# Completing a square for each off-diagonal term: 6 electrons in 4 orbitals of NiH(NH₃)⁺ with its Ni–N bond stretched to 2.80 Å

NiH(NH₃)⁺, linear at the metal, with its Ni–N bond stretched from 1.97 to 2.80 Å. Its heavy atoms lie along y. We keep 6 electrons in 4 localized RHF/def2-SVP orbitals, and freeze the other 32. Filled in the mean field: 1 = dxy(Ni), 2 = dyz(Ni), 3 = dxz(Ni). Empty: 4 = sd(Ni). Only the repulsion integrals that round to at least 20 millihartree in size are kept, and the mean field of the others is included in h.

H = Σ h_pq E_pq + ½ Σ (pq|rs) (E_pq E_rs − δ_qr E_ps), where E_pq = a†_p↑ a_q↑ + a†_p↓ a_q↓. It is defined by these rounded integrals, in units of 10 millihartree, with h_pq = h_qp and (pq|rs) = (qp|rs) = (rs|pq). Any others are zero.
h11 = −565, h22 = −565, h33 = −554, h44 = −436
(11|11) = 103, (11|22) = 95, (11|33) = 94, (11|44) = 72, (22|22) = 103, (22|33) = 94, (22|44) = 72, (33|33) = 101, (33|44) = 70, (44|44) = 59
(12|12) = 4, (13|13) = 4, (14|14) = 2, (23|23) = 4, (24|24) = 2, (34|34) = 3
(12|34) = 2

Proved bounds are rounded outwards, the gaps between them come from the printed numbers, and a number after “at most” is rounded up. Means, estimates and other approximate numbers below are rounded one at a time, so a list of them can miss its exact total in the last digit, and one that shows as zero may just be small. The bounds and gains that are used to compare choices come from unrounded coefficients, so a proof with rounded ones can differ from them. Choices that are combined are tuned again together, so their gains do not simply add.

The aim is to bound the lowest energy E with three up and three down electrons from below, by using the Cauchy–Schwarz inequality to trade every term that moves electrons for terms that only count them.

## A trial state

H is small enough to diagonalize numerically, so we use the ground state and its energy to choose a short trial state, allowing up to nine configurations and 30 determinants in all. For an upper bound, mix these configurations, where |2220⟩ means a†_1↑ a†_1↓ a†_2↑ a†_2↓ a†_3↑ a†_3↓ acting on the vacuum, and so on:
φ1 = |2220⟩
φ2 = |2202⟩
φ3 = |2022⟩ + |0222⟩
The determinant |2220⟩ has the energy −2·565 − 2·565 − 2·554 + 103 + 103 + 101 + 4·95 + 4·94 + 4·94 − 2·4 − 2·4 − 2·4 = −1953. By the Slater–Condon rules, the lower triangle of ⟨φi|H + 1953|φj⟩ is
φ1: 0
φ2: 3, 26
φ3: 4, 8, 72
Take ψ = 20 φ1 − 2 φ2 − φ3. Then ⟨ψ|H + 1953|ψ⟩ = −192 and ⟨ψ|ψ⟩ = 406, so E ≤ −1953 − 192/406 ≤ −1953.47.

## The terms to pay for

Write a1 = a_1↑ and b1 = a_1↓, x1 = a1†a1 and y1 = b1†b1 for their occupations, x1′ = 1 − x1, and so on. Let D be the part of H that is diagonal in these occupations. The ground state can be taken even or odd under reversing all spins. Then a term and its mirror image have the same mean, so we add their coefficients, and we average over each determinant and its mirror image. Measured from −1953, D has the values
|2220⟩ 0, |22↑↓⟩ 3, |2↑2↓⟩ 7, |↑22↓⟩ 7, |2↑↓2⟩ 21, |↑2↓2⟩ 21, |↑↓22⟩ 24, |2202⟩ 26, |2022⟩ 32, |0222⟩ 32

The rest of H is then Σ t (X + X†), with these terms.

| term | X | t | 2t ⟨X⟩ in ψ |
| --- | --- | --- | --- |
| 1 | a1†b2†b1a2 | 4 | 0.00 |
| 2 | a1†b4†b3a2 | 4 | 0.00 |
| 3 | a1†b3†b1a3 | 4 | 0.00 |
| 4 | a1†b4†b1a4 | 2 | 0.00 |
| 5 | a2†b2†b1a1 | 4 | 0.02 |
| 6 | a2†b4†b3a1 | 4 | 0.00 |
| 7 | a2†b3†b2a3 | 4 | 0.00 |
| 8 | a2†b4†b2a4 | 2 | 0.00 |
| 9 | a3†b3†b1a1 | 4 | 0.04 |
| 10 | a3†b3†b2a2 | 4 | 0.04 |
| 11 | a3†b4†b3a4 | 3 | 0.00 |
| 12 | a4†b4†b1a1 | 2 | −0.20 |
| 13 | a4†b4†b2a2 | 2 | −0.20 |
| 14 | a4†b4†b3a3 | 3 | −0.59 |

## Choosing how to factor each term

If X = ±A†B, and α and β are positive with αβ ≥ t², then
α A†A + β B†B + t (X + X†) = (αA ± tB)†(αA ± tB)/α + (β − t²/α) B†B ≥ 0.
So the term can be traded for −α A†A − β B†B, which is diagonal. In a state where these two have the means p and q, the best ratio is α/β = q/p, and the trade costs 2|t| √(pq). We want the factoring with the smallest pq, among those with at most two fermion operators in each factor. To estimate p and q, use ψ, adding 0.001 to the probability of every determinant, without normalizing again, so that none is free.

Term 2, a1†b4†b3a2:
(b4a1)†(b3a2): ⟨x1y4⟩ ≈ 0.0213 and ⟨x2y3⟩ ≈ 0.9967, which costs about 1.17
−(b3†a1)†(b4†a2): ⟨x1y3′⟩ ≈ 0.0129 and ⟨x2y4′⟩ ≈ 0.9882, which costs about 0.90
(a2†a1)†(b4†b3): ⟨x1x2′⟩ ≈ 0.0065 and ⟨y3y4′⟩ ≈ 0.9892, which costs about 0.64
(b3†b4)†(a1†a2): ⟨y3′y4⟩ ≈ 0.0139 and ⟨x1′x2⟩ ≈ 0.0065, which costs about 0.08
−(a2†b4)†(a1†b3): ⟨x2′y4⟩ ≈ 0.005 and ⟨x1′y3⟩ ≈ 0.005, which costs about 0.04
(a2†b3†)†(a1†b4†): ⟨x2′y3′⟩ ≈ 0.001 and ⟨x1′y4′⟩ ≈ 0.001, which costs about 0.01
Take (a2†b3†)†(a1†b4†).

Term 9, a3†b3†b1a1:
(b3a3)†(b1a1): ⟨x3y3⟩ ≈ 0.999 and ⟨x1y1⟩ ≈ 1.007, which costs about 8.02
−(b1†a3)†(b3†a1): ⟨x3y1′⟩ ≈ 0.0055 and ⟨x1y3′⟩ ≈ 0.0129, which costs about 0.07
(a1†a3)†(b3†b1): ⟨x1′x3⟩ ≈ 0.0065 and ⟨y1y3′⟩ ≈ 0.0139, which costs about 0.08
(b1†b3)†(a3†a1): ⟨y1′y3⟩ ≈ 0.0065 and ⟨x1x3′⟩ ≈ 0.0139, which costs about 0.08
−(a1†b3)†(a3†b1): ⟨x1′y3⟩ ≈ 0.0055 and ⟨x3′y1⟩ ≈ 0.0129, which costs about 0.07
(a1†b1†)†(a3†b3†): ⟨x1′y1′⟩ ≈ 0.003 and ⟨x3′y3′⟩ ≈ 0.011, which costs about 0.05
Take (a1†b1†)†(a3†b3†).

Term 12, a4†b4†b1a1:
(b4a4)†(b1a1): ⟨x4y4⟩ ≈ 0.024 and ⟨x1y1⟩ ≈ 1.007, which costs about 0.62
−(b1†a4)†(b4†a1): ⟨x4y1′⟩ ≈ 0.0055 and ⟨x1y4′⟩ ≈ 0.9882, which costs about 0.29
(a1†a4)†(b4†b1): ⟨x1′x4⟩ ≈ 0.0065 and ⟨y1y4′⟩ ≈ 0.9892, which costs about 0.32
(b1†b4)†(a4†a1): ⟨y1′y4⟩ ≈ 0.0065 and ⟨x1x4′⟩ ≈ 0.9892, which costs about 0.32
−(a1†b4)†(a4†b1): ⟨x1′y4⟩ ≈ 0.0055 and ⟨x4′y1⟩ ≈ 0.9882, which costs about 0.29
(a1†b1†)†(a4†b4†): ⟨x1′y1′⟩ ≈ 0.00346 and ⟨x4′y4′⟩ ≈ 0.98622, which costs about 0.23
Take (a1†b1†)†(a4†b4†).

Term 14, a4†b4†b3a3:
(b4a4)†(b3a3): ⟨x4y4⟩ ≈ 0.02378 and ⟨x3y3⟩ ≈ 0.99915, which costs about 0.92
−(b3†a4)†(b4†a3): ⟨x4y3′⟩ ≈ 0.013 and ⟨x3y4′⟩ ≈ 0.988, which costs about 0.68
(a3†a4)†(b4†b3): ⟨x3′x4⟩ ≈ 0.0139 and ⟨y3y4′⟩ ≈ 0.9892, which costs about 0.70
(b3†b4)†(a4†a3): ⟨y3′y4⟩ ≈ 0.0139 and ⟨x3x4′⟩ ≈ 0.9892, which costs about 0.70
−(a3†b4)†(a4†b3): ⟨x3′y4⟩ ≈ 0.013 and ⟨x4′y3⟩ ≈ 0.988, which costs about 0.68
(a3†b3†)†(a4†b4†): ⟨x3′y3′⟩ ≈ 0.011 and ⟨x4′y4′⟩ ≈ 0.986, which costs about 0.62
Take (a3†b3†)†(a4†b4†).

## Balancing the squares

Factor the other terms by the same rule. The bound will be the lowest value of what is left of D, so no determinant may be lowered too far. Each proof is tuned with a small margin for rounding and a slight preference for small α and β, which can lower its bound a little. With the ratios that suit ψ, |2022⟩ would be left at about −12.8. Shifting the ratios numerically, to make the lowest value as high as possible, gives these.

| term | t | X | α A†A | β B†B | slack in ψ |
| --- | --- | --- | --- | --- | --- |
| 1 | 4 | (a2†b1†)†(a1†b2†) | 4 x2′y1′ | 4 x1′y2′ | 0.00 |
| 2 | 4 | (a2†b3†)†(a1†b4†) | 4 x2′y3′ | 4 x1′y4′ | 0.00 |
| 3 | 4 | (a3†b1†)†(a1†b3†) | 4 x3′y1′ | 4 x1′y3′ | 0.00 |
| 4 | 2 | (a4†b1†)†(a1†b4†) | 2 x4′y1′ | 2 x1′y4′ | 0.00 |
| 5 | 4 | (a1†b1†)†(a2†b2†) | 4 x1′y1′ | 4 x2′y2′ | 0.04 |
| 6 | 4 | (a1†b3†)†(a2†b4†) | 4 x1′y3′ | 4 x2′y4′ | 0.00 |
| 7 | 4 | (a3†b2†)†(a2†b3†) | 4 x3′y2′ | 4 x2′y3′ | 0.00 |
| 8 | 2 | (a4†b2†)†(a2†b4†) | 2 x4′y2′ | 2 x2′y4′ | 0.00 |
| 9 | 4 | (a1†b1†)†(a3†b3†) | 6.24 x1′y1′ | 2.57 x3′y3′ | 0.08 |
| 10 | 4 | (a2†b2†)†(a3†b3†) | 6.24 x2′y2′ | 2.57 x3′y3′ | 0.08 |
| 11 | 3 | (a4†b3†)†(a3†b4†) | 3 x4′y3′ | 3 x3′y4′ | 0.00 |
| 12 | 2 | (a1†b1†)†(a4†b4†) | 22 x1′y1′ | 0.19 x4′y4′ | 0.04 |
| 13 | 2 | (a2†b2†)†(a4†b4†) | 22 x2′y2′ | 0.19 x4′y4′ | 0.04 |
| 14 | 3 | (a3†b3†)†(a4†b4†) | 21 x3′y3′ | 0.43 x4′y4′ | 0.04 |

What is left of D is
|2220⟩ −0.81, |22↑↓⟩ 0, |2↑2↓⟩ 3, |↑22↓⟩ 3, |2↑↓2⟩ 15, |↑2↓2⟩ 15, |↑↓22⟩ 20, |2202⟩ −0.14, |2022⟩ −0.24, |0222⟩ −0.24
Its lowest value gives E ≥ −1953 − 0.81 = −1953.81. That is at most 0.34 below the upper bound. The slacks in the table account for 0.32, and determinants that are left above the lowest for 0.01. Rounding accounts for the remaining 0.01.

## Looking for better squares

No ratios can do much better with these squares, because they can't rule out a mixture of determinants with about these probabilities, each including its mirror image, in which the terms lower the energy by as much as the squares allow:
|2220⟩ 0.966, |2202⟩ 0.019, |2022⟩ 0.0076, |0222⟩ 0.0076
These are rounded, and any under 0.000001 are left out, so they may not add up to exactly 1.

A new square can help only if it rules that mixture out.
- Another factoring can help only if its pq is smaller for the mixture.
- Putting 1 = a†a + aa† between A† and B, for any spin orbital, gives factors with one more fermion operator, which lower fewer determinants.
- A square of two products lets its term lower the energy, whatever its sign in ψ. If the term doesn't really lower the energy, add a third product that cancels the other two on ψ. Its cross terms change other terms' coefficients.

For each term, we scan all the other factorings, and all the ways to insert 1 just once in its present factoring, to find which cost least for the mixture. We also scan the terms' factors for a third product that cancels well. The candidates are the most promising few of each kind, judged by their costs and by the terms' signs in ψ.

With the best unrounded ratios, the squares so far give about −1953.77. Here are the candidates that the scan picks, with costs from the unrounded probabilities, and each with the rise from that when all the ratios are balanced again (computed, not proved).
1. Factor some of term 1 as −(b1†a1)†(b2†a2). Its cost for the mixture goes from 0.00 to 0.00. Rise: 0.00.
2. Factor some of term 3 as −(b1†a1)†(b3†a3). Its cost for the mixture goes from 0.00 to 0.00. Rise: 0.00.
3. Square a1†b1† + a2†b2† − a3†b3† for term 5. That term's full cost for the mixture is 0.06, and it contributes 0.02 in ψ. Rise: 0.00.
4. Square a1†b1† + a3†b3† + 0.15 a4†b4† for term 9. That term's full cost for the mixture is 0.10, and it contributes 0.04 in ψ. Rise: 0.14.
5. Square a2†b2† + a3†b3† + 0.15 a4†b4† for term 10. That term's full cost for the mixture is 0.10, and it contributes 0.04 in ψ. Rise: 0.14.
We add them in turn, largest rise first, and keep up to four that each gain more than 0.03 plus 6% of the gap to the upper bound, both alone and on top of those already kept. If together they close less than 15% of that gap, we keep none.
Take candidates 4 and 5, for a bound of about −1953.51.

What can't be ruled out now is a mixture of determinants with about these probabilities, each including its mirror image, in which the terms lower the energy by as much as the squares allow:
|2220⟩ 0.984, |2202⟩ 0.0093, |2022⟩ 0.0032, |0222⟩ 0.0032
These are rounded, and any under 0.000001 are left out, so they may not add up to exactly 1.

With the best unrounded ratios, the squares so far give about −1953.51. Here are the candidates that the scan picks, with costs from the unrounded probabilities, and each with the rise from that when all the ratios are balanced again (computed, not proved).
1. Factor some of term 1 as −(b1†a1)†(b2†a2). Its cost for the mixture goes from 0.00 to 0.00. Rise: 0.00.
2. Factor some of term 3 as −(b1†a1)†(b3†a3). Its cost for the mixture goes from 0.00 to 0.00. Rise: 0.00.
3. Square a1†b1† + a2†b2† − a3†b3† for term 5. That term's full cost for the mixture is 0.03, and it contributes 0.02 in ψ. Rise: 0.03.
Take candidate 3, for a bound of about −1953.48.

We allow only two rounds, so we stop here.

## The improved proof

With |A|² = A†A, subtract
8|a1†b1† + a3†b3† + 0.15 a4†b4†|², which takes 8 x1′y1′ + 8 x3′y3′ + 0.18 x4′y4′ from D
8|a2†b2† + a3†b3† + 0.15 a4†b4†|², which takes 8 x2′y2′ + 8 x3′y3′ + 0.18 x4′y4′ from D
4|a1†b1† + a2†b2† − a3†b3†|², which takes 4 x1′y1′ + 4 x2′y2′ + 4 x3′y3′ from D
That leaves t = 0 for term 5, t = 0 for term 9, t = 0 for term 10, t = 0.8 for term 12, t = 0.8 for term 13 and t = 0.6 for term 14.

| term | t | X | α A†A | β B†B | slack in ψ |
| --- | --- | --- | --- | --- | --- |
| 1 | 4 | (a2†b1†)†(a1†b2†) | 4 x2′y1′ | 4 x1′y2′ | 0.00 |
| 2 | 4 | (a2†b3†)†(a1†b4†) | 4 x2′y3′ | 4 x1′y4′ | 0.00 |
| 3 | 4 | (a3†b1†)†(a1†b3†) | 4 x3′y1′ | 4 x1′y3′ | 0.00 |
| 4 | 2 | (a4†b1†)†(a1†b4†) | 2 x4′y1′ | 2 x1′y4′ | 0.00 |
| 6 | 4 | (a1†b3†)†(a2†b4†) | 4 x1′y3′ | 4 x2′y4′ | 0.00 |
| 7 | 4 | (a3†b2†)†(a2†b3†) | 4 x3′y2′ | 4 x2′y3′ | 0.00 |
| 8 | 2 | (a4†b2†)†(a2†b4†) | 2 x4′y2′ | 2 x2′y4′ | 0.00 |
| 11 | 3 | (a4†b3†)†(a3†b4†) | 3 x4′y3′ | 3 x3′y4′ | 0.00 |
| 12 | 0.8 | (a1†b1†)†(a4†b4†) | 20 x1′y1′ | 0.04 x4′y4′ | 0.01 |
| 13 | 0.8 | (a2†b2†)†(a4†b4†) | 20 x2′y2′ | 0.04 x4′y4′ | 0.01 |
| 14 | 0.6 | (a3†b3†)†(a4†b4†) | 6.4 x3′y3′ | 0.06 x4′y4′ | 0.00 |

What is left of D is
|2220⟩ −0.5, |22↑↓⟩ 0, |2↑2↓⟩ 3, |↑22↓⟩ 3, |2↑↓2⟩ 15, |↑2↓2⟩ 15, |↑↓22⟩ 20, |2202⟩ −0.4, |2022⟩ 0, |0222⟩ 0
Its lowest value gives E ≥ −1953 − 0.5 = −1953.5. That is at most 0.03 below the upper bound. The slacks in the table account for 0.02, the squares of three products for 0.00, and determinants that are left above the lowest for 0.00. Rounding accounts for the remaining 0.01.

## Result

So −1953.50 ≤ E ≤ −1953.47 is proved for this Hamiltonian. The window is 0.03 wide (about 0.30 millihartree), against the 0.47 by which the upper bound lies below the lowest determinant. Diagonalizing in floating point gives E ≈ −1953.48, which isn't part of the proof.